The three lowest ¹S levels of H⁻, with the repulsion screened at κ = 0.3

Two electrons move in continuous space around a fixed nucleus of charge 1. In atomic units,
H = p₁²/2 + p₂²/2 − 1/r₁ − 1/r₂ + exp(−0.3r₁₂)/r₁₂.
The ¹S sector has L = 0, even parity and symmetry in the positions of 1 and 2. Its continuum starts at E∞ = −0.5, the 1s energy of H. Enclose its lowest levels E₁ ≤ E₂ ≤ E₃, relative to the binding energies Bₖ = E∞ − Eₖ, taking the bound on E₄ from a homotopy.

Bounds and the final ranges are rounded outwards (lower ends down, upper ends up), but Ritz values along the path to the nearest. Gaps, shortfalls and margins come from the printed numbers, unless stated otherwise.

The start. Dropping exp(−0.3r₁₂)/r₁₂ leaves the hydrogenic H(0), whose lowest ¹S levels are at least −1.00000 (1s²), −0.62500 (1s2s), −0.55556 (1s3s), −0.53125 (1s4s), −0.52000 (1s5s), −0.51389 (1s6s), −0.51021 (1s7s) and −0.50782 (1s8s).

The homotopy. H(t) = H(0) + t × exp(−0.3r₁₂)/r₁₂ increases with t, so a lower bound on a level holds for all later t. Each step picks a t at which level j is still under the known bound ρ on level j + 1, and bounds level j by Temple's inequality, Eⱼ ≥ ⟨H⟩ − σ²/(ρ − ⟨H⟩), for a function of 101 terms with variance σ². It starts from H(0)'s level 7, and rounds each bound down:
t | known | ⟨H(t)⟩ | σ² | new
1 | E₇ ≥ −0.51021 | −0.511710 | 1.54e-7 | E₆ ≥ −0.51182
1 | E₆ ≥ −0.51182 | −0.515928 | 1.76e-6 | E₅ ≥ −0.51636
1 | E₅ ≥ −0.51636 | −0.522460 | 1.113e-5 | E₄ ≥ −0.52429
So the index falls from 7 to 4, and that level's Ritz value at t = 1 is −0.52425.

The lowest Ritz values along the path, in the homotopy's space of 101 terms:
t | E₁ | E₂ | E₃ | E₄ | E₅
0 | −1.00000 | −0.62500 | −0.55556 | −0.53125 | −0.52000
0.25 | −0.90747 | −0.60641 | −0.55039 | −0.52911 | −0.51891
0.5 | −0.82981 | −0.59282 | −0.54610 | −0.52724 | −0.51793
0.75 | −0.76553 | −0.58271 | −0.54258 | −0.52563 | −0.51707
1 | −0.71315 | −0.57488 | −0.53965 | −0.52425 | −0.51631

Temple and Lehmann. Take the bound on E₄ as ρ = −0.52429. No level lies between E₃ and ρ, so (H − E₃)(H + 0.52429) ≥ 0. Any ψ with ⟨H⟩ < −0.52429 and variance σ² then gives E₃ ≥ ⟨H⟩ − σ²/(−0.52429 − ⟨H⟩). Temple's bound uses the third Rayleigh–Ritz function, and Lehmann's the function that maximizes the right-hand side, among
ψ = P(Ω) exp(−r₁ − 0.37r₂) + P(Ω − 2) exp(−1.5r₁ − 1.5r₂) + (1 ↔ 2),
where each P(n) is any polynomial of degree n in r₁, r₂, r₁₂ (absent for n < 0). The table gives the Ritz upper bound, that function's variance, the two lower bounds, and the gap from Lehmann to Ritz.
Ω | terms | Ritz | σ² | Temple | Lehmann | gap/B₃ | seconds
1 | 4 | 0.008 | 0.790 | – | – | – | 0.02
2 | 11 | −0.484 | 0.103 | – | – | – | 0.05
3 | 23 | −0.5372 | 0.00287 | −0.76 | −0.563 | 0.65 | 0.09
4 | 42 | −0.5394 | 3.18e-4 | −0.561 | −0.5406 | 0.030 | 0.3
5 | 69 | −0.539642 | 2.238e-5 | −0.5411 | −0.539723 | 0.0020 | 0.6
6 | 106 | −0.5396505 | 1.46e-6 | −0.539746 | −0.5396603 | 2.5e-4 | 1
7 | 154 | −0.5396508 | 1.42e-7 | −0.5396601 | −0.5396538 | 7.6e-5 | 3
Up to Ω = 2 the Ritz value exceeds −0.52429, so no lower bound is given. Interval arithmetic certifies −0.5396538 ≤ E₃ ≤ −0.5396508, and the upper bound gives the scale B₃ ≈ 0.03965.

A certificate of 12 terms:
ψ = (1 − 0.57r₂ − 0.058r₁ + 0.38r₁₂ + 0.23r₂² − 0.15r₂r₁₂ − 0.055r₂³ + 0.00073r₁r₂² + 0.0073r₂r₁₂² + 0.0033r₂⁴ + 0.0013r₂³r₁₂ − 0.00086r₂²r₁₂²) exp(−r₁ − 0.37r₂) + (1 ↔ 2)
has ⟨H⟩ ≈ −0.5394 and σ² ≈ 1.58e-4. Subtracting 1.58e-4/0.01511 gives E₃ ≥ −0.550, which is 0.26 B₃ short of the upper bound. Refitting without each term in turn, with unrounded coefficients, multiplies the shortfall by 2.2, 1.9, 1.3, 2.1, 2.1, 1.8, 3.0, 1.1, 1.3, 3.1, 1.1, 1.2.

What mattered for E₃. With the space at Ω = 6 restricted in one way at a time, the unrounded bounds lie this far from the unrounded Ritz value at Ω = 7, in units of B₃:
restriction | terms | Ritz above | Lehmann below
full space | 106 | 7.8e-6 | 2.4e-4
without exp(−1.5r₁ − 1.5r₂) | 84 | 7.2e-5 | 0.013
no r₁₂ in P | 37 | 0.016 | 0.074
even powers of r₁₂ in P | 64 | 0.0012 | 0.069
P linear in r₁₂ | 64 | 1.7e-4 | 0.030
P quadratic in r₁₂ | 83 | 1.0e-5 | 0.0015

Level 2. The lower bound on E₃, rounded down, now serves as ρ = −0.5397, with
ψ = P(Ω) exp(−r₁ − 0.56r₂) + P(Ω − 2) exp(−1.5r₁ − 1.5r₂) + (1 ↔ 2).
Ω | terms | Ritz | σ² | Temple | Lehmann | gap/B₂ | seconds
1 | 4 | −0.468 | 0.129 | – | – | – | 0.02
2 | 11 | −0.5679 | 0.0103 | −0.94 | −0.639 | 0.95 | 0.06
3 | 23 | −0.5743 | 0.00107 | −0.606 | −0.5768 | 0.033 | 0.1
4 | 42 | −0.57485 | 8.58e-5 | −0.5773 | −0.57505 | 0.0027 | 0.2
5 | 69 | −0.574880 | 5.99e-6 | −0.57506 | −0.574907 | 3.6e-4 | 0.5
6 | 106 | −0.5748820 | 5.09e-7 | −0.574897 | −0.5748876 | 7.5e-5 | 1
7 | 154 | −0.5748820 | 1.41e-7 | −0.5748861 | −0.5748841 | 2.8e-5 | 2
Up to Ω = 1 the Ritz value exceeds −0.5397, so no lower bound is given. At Ω = 2, by the unrounded values, Lehmann gives up about 0.0027 in ⟨H⟩ to cut σ² from 0.0103 to 0.00186. So −0.5748841 ≤ E₂ ≤ −0.5748820, and the upper bound gives the scale B₂ ≈ 0.07488.

A certificate of 11 terms:
ψ = (r₂ + 3.6r₁₂ − 0.054r₁r₂ − r₂r₁₂ − 0.034r₂⁴ + 0.003r₂²r₁₂²) exp(−r₁ − 0.56r₂) + (7.2 + 5.9r₂ + 3.9r₂² + 1.2r₁r₂ − 1.1r₁₂²) exp(−1.5r₁ − 1.5r₂) + (1 ↔ 2)
has ⟨H⟩ ≈ −0.57448 and σ² ≈ 1.07e-4. Subtracting 1.07e-4/0.03478 gives E₂ ≥ −0.5776, which is 0.036 B₂ short of the upper bound. Refitted without each term in turn, the shortfall grows by factors of 2.6, 12, 1.2, 7.2, 58, 1.7, 12, 3.7, 2.3, 1.3, 2.7.

Uncertified moments of three trial functions for E₂, where a cusp is the mean logarithmic slope of ψ at contact:
function | Ritz, Ω = 2 | Lehmann, Ω = 2 | Ritz, Ω = 7
⟨r₁⟩ = ⟨r₂⟩ | 4.616 | 4.392 | 5.629
⟨r₁₂⟩ | 7.957 | 7.541 | 9.916
⟨1/r₁₂⟩ | 0.1686 | 0.1839 | 0.1328
cusp in r₁ (Kato's value: −1) | −1.073 | −1.015 | −1.000
cusp in r₁₂ (Kato's value: 0.5) | 0.340 | 0.430 | 0.497

Level 1. The lower bound on E₂, rounded down, now serves as ρ = −0.575, with
ψ = P(Ω) exp(−r₁ − r₂) + P(Ω − 2) exp(−2.2r₁ − 2.2r₂) + (1 ↔ 2).
Ω | terms | Ritz | σ² | Temple | Lehmann | gap/B₁ | seconds
0 | 1 | −0.598 | 0.255 | −12 | −12 | 53 | 0.02
1 | 3 | −0.698 | 0.0264 | −0.92 | −0.793 | 0.45 | 0.02
2 | 8 | −0.7118 | 0.00414 | −0.743 | −0.7182 | 0.030 | 0.03
3 | 16 | −0.71299 | 6.59e-4 | −0.7178 | −0.71386 | 0.0041 | 0.08
5 | 47 | −0.7131508 | 1.11e-5 | −0.713232 | −0.713170 | 9.0e-5 | 0.3
7 | 104 | −0.71315154 | 1.78e-7 | −0.7131529 | −0.71315212 | 2.7e-6 | 1
At Ω = 2, by the unrounded values, Lehmann gives up about 0.0013 in ⟨H⟩ to cut σ² from 0.00414 to 0.00103. So −0.71315212 ≤ E₁ ≤ −0.71315154, and the upper bound gives the scale B₁ ≈ 0.2132.

A certificate of 10 terms:
ψ = (1 + 0.38r₁₂ + 0.27r₂² − 0.13r₁r₂ + 0.18r₂r₁₂ − 0.054r₁₂² + 0.0066r₂⁴ − 0.0076r₁²r₂² + 0.0048r₁r₂²r₁₂) exp(−r₁ − r₂) + (0.16r₁r₂r₁₂) exp(−2.2r₁ − 2.2r₂) + (1 ↔ 2)
has ⟨H⟩ ≈ −0.71305 and σ² ≈ 2.29e-4. Subtracting 2.29e-4/0.13805 gives E₁ ≥ −0.7148, which is 0.0077 B₁ short of the upper bound. Refitted without each term in turn, the shortfall grows by factors of 78, 21, 12, 7.3, 6.7, 5.4, 1.8, 2.1, 1.7, 1.3.

Where the slack in E₁ is. By quadrature, each range of the larger distance holds these shares of the Ritz function's probability and variance:
max(r₁, r₂) | probability at Ω = 5 | σ² at Ω = 2 | σ² at Ω = 5
below 0.5 | 0.1% | 19.5% | 9.8%
0.5 to 1 | 2.2% | 16.0% | 15.2%
1 to 3 | 53.8% | 46.0% | 58.8%
3 to 9 | 43.7% | 18.3% | 15.3%
above 9 | 0.2% | 0.2% | 0.9%

What the starting level buys:
start at t = 0 | steps in t | E₄ ≥ | margin over E₃'s upper bound, in B₃
E₄ ≥ −0.53125 | none | −0.53125 | 0.21
E₅ ≥ −0.52 | 1 | −0.52436 | 0.39
E₆ ≥ −0.51389 | 1, 1 | −0.5243 | 0.39
E₇ ≥ −0.51021 | 1, 1, 1 | −0.52429 | 0.39
E₈ ≥ −0.50782 | 1, 1, 1, 1 | −0.52429 | 0.39

What follows. One unit of energy is about 27.211 eV, and the approximate values come from the lower ends. The last 2 columns show how far each lower bound falls short of the best upper one, divided by that level's scale.
k | Bₖ | ≈ Bₖ in eV | H(0) | Lehmann
1 | 0.21315154 to 0.21315212 | 5.80 | 1.3 | 2.7e-6
2 | 0.0748820 to 0.0748841 | 2.04 | 0.67 | 2.8e-5
3 | 0.0396508 to 0.0396538 | 1.08 | 0.40 | 7.6e-5
The fourth ¹S level is bound by at most 0.025.